Replacing the long-range repulsion in a 10-dot piece of the triangular lattice by a short-range lower bound

The dots, with one orbital each, lie on a triangular grid:

 1   2   3
   4   5   6   7
 8   9      10

The 16 nearest-neighbour bonds are 1–2–3, 4–5–6–7, 8–9, 1–4, 2–4, 2–5, 3–5, 3–6, 4–8, 4–9, 5–9, 6–10 and 7–10. The Hamiltonian is H = −t Σ hᵢⱼ + U Σ nᵢ↑nᵢ↓ + Σ Vᵢⱼnᵢnⱼ, where hᵢⱼ = Σσ (c†ᵢσ cⱼσ + h.c.) hops along a bond. Here t = 1 and U = 20, so energies are in units of t. The last sum has each pair of dots once. At r spacings apart, Vᵢⱼ is 6/r rounded to 0.01.

E₀ is the lowest energy of this finite extended Hubbard model with four electrons. How much of the repulsion can a short-range model keep, while staying below it as an operator?

Bounds are rounded outwards (lower ones down, upper ones up), and the uniform repulsion W is rounded down. Errors come from the printed numbers.

Up to one-body terms the repulsion is ½Σᵢⱼ Vᵢⱼnᵢnⱼ, with Vᵢᵢ = U. Some of its rows are:
dot 1: 20.00, 6.00, 3.00, 6.00, 3.46, 2.27, 1.66, 3.46, 3.00, 1.73
dot 2: 6.00, 20.00, 6.00, 6.00, 6.00, 3.46, 2.27, 3.00, 3.46, 2.27
dot 3: 3.00, 6.00, 20.00, 3.46, 6.00, 6.00, 3.46, 2.27, 3.00, 3.00
dot 4: 6.00, 6.00, 3.46, 20.00, 6.00, 3.00, 2.00, 6.00, 6.00, 2.27
dot 5: 3.46, 6.00, 6.00, 6.00, 20.00, 6.00, 3.00, 3.46, 6.00, 3.46
dot 6: 2.27, 3.46, 6.00, 3.00, 6.00, 20.00, 6.00, 2.27, 3.46, 6.00
dot 7: 1.66, 2.27, 3.46, 2.00, 3.00, 6.00, 20.00, 1.66, 2.27, 6.00
dot 8: 3.46, 3.00, 2.27, 6.00, 3.46, 2.27, 1.66, 20.00, 6.00, 2.00

Put xᵢ = nᵢ − ρᵢ, with ρ = (0.72, 0.21, 0.52, 0.18, 0.2, 0.24, 0.56, 0.7, 0.23, 0.44) rounded from the density of H's numerical ground state and adjusted so that Σxᵢ = 0; all eigenvalues below are on such neutral vectors. If V − W is positive semidefinite on them, dropping ½x·(V − W)x can only lower the energy. This is Onsager's argument, and it leaves the repulsion W and a one-body potential. The simpler model's ground state, tried in the full H, also gives an upper bound. A uniform on-site W can be as large as V's least eigenvalue, 11.756, whose charge pattern is (0.21, −0.37, 0.13, −0.22, 0.61, −0.50, 0.13, 0.16, −0.27, 0.11). With W = 11.75, the dropped term's mean in H's numerical ground state is spread over V's eigenvectors as follows.

eigenvalue v | ⟨x²⟩ along it | ½(v − 11.75)⟨x²⟩
11.756 | 0.2422 | 0.001
12.181 | 0.2802 | 0.060
13.077 | 0.2757 | 0.183
13.546 | 0.2384 | 0.214
13.848 | 0.4266 | 0.448
14.921 | 0.2866 | 0.454
18.259 | 0.1310 | 0.426
20.752 | 0.0853 | 0.384
26.444 | 0.0461 | 0.339

A small semidefinite program then chooses, for each of two ranges, a W that is positive semidefinite on neutral vectors and makes that mean nearly least, and V − W ⪰ 0 is checked exactly after rounding. The table has each entry where some W isn't 0.

dot or pair | V | W on-site | W up to one bond
1 | 20.00 | 14.68 | 16.27
2 | 20.00 | 10.51 | 16.24
3 | 20.00 | 13.00 | 14.64
4 | 20.00 | 11.63 | 15.81
5 | 20.00 | 10.12 | 14.79
6 | 20.00 | 11.87 | 15.84
7 | 20.00 | 14.30 | 17.53
8 | 20.00 | 13.36 | 15.72
9 | 20.00 | 13.15 | 14.91
10 | 20.00 | 13.29 | 17.66
1–2 | 6.00 | 0 | 2.83
1–4 | 6.00 | 0 | 2.20
2–3 | 6.00 | 0 | 2.01
2–4 | 6.00 | 0 | 2.27
2–5 | 6.00 | 0 | 1.82
3–5 | 6.00 | 0 | 1.45
3–6 | 6.00 | 0 | 1.54
4–5 | 6.00 | 0 | 1.83
4–8 | 6.00 | 0 | 2.23
4–9 | 6.00 | 0 | 2.18
5–6 | 6.00 | 0 | 1.67
5–9 | 6.00 | 0 | 1.50
6–7 | 6.00 | 0 | 3.02
6–10 | 6.00 | 0 | 3.11
7–10 | 6.00 | 0 | 3.95
8–9 | 6.00 | 0 | 1.90

Each interacting model's energy is certified by Cholesky factorization in every spin sector, in about 0.7 s. The best determinant found, which breaks spin symmetry with |n↑ − n↓| up to 0.84, gives 11.070, which is 0.381 above the last row's upper bound. Errors are measured from that bound, as shares of this correlation energy.

W | largest eigenvalue of V − W | dropped term's mean in H's state | Σ⟨nᵢ↑nᵢ↓⟩ in the simpler model | E₀ ≥ | E₀ ≤ | lower bound's error
none (Hartree) | 26.44 | 14.330 | 0.58 | −13.607 | 22.422 | 6377%
uniform on-site | 14.69 | 2.509 | 0.05 | 7.289 | 12.172 | 892%
on-site | 13.47 | 1.487 | 0.04 | 8.622 | 11.704 | 543%
up to one bond | 4.71 | 0.493 | 0.02 | 10.158 | 10.734 | 139%
all of V | 0.00 | 0.000 | 0.02 | 10.688 | 10.689 | –

A lower bound loses the dropped mean plus whatever the simpler model gains by relaxing: in the row “on-site”, 1.487 + 0.580 = 2.067. Cutting V off in the fluctuations x, while keeping the one-body potential, isn't safe. Taking U alone or U and the bonds' Vᵢⱼ as W leaves least eigenvalues of −8.24 and −8.07 in V − W, and gives energies of about 15.308 and 10.634, the first of which is above E₀.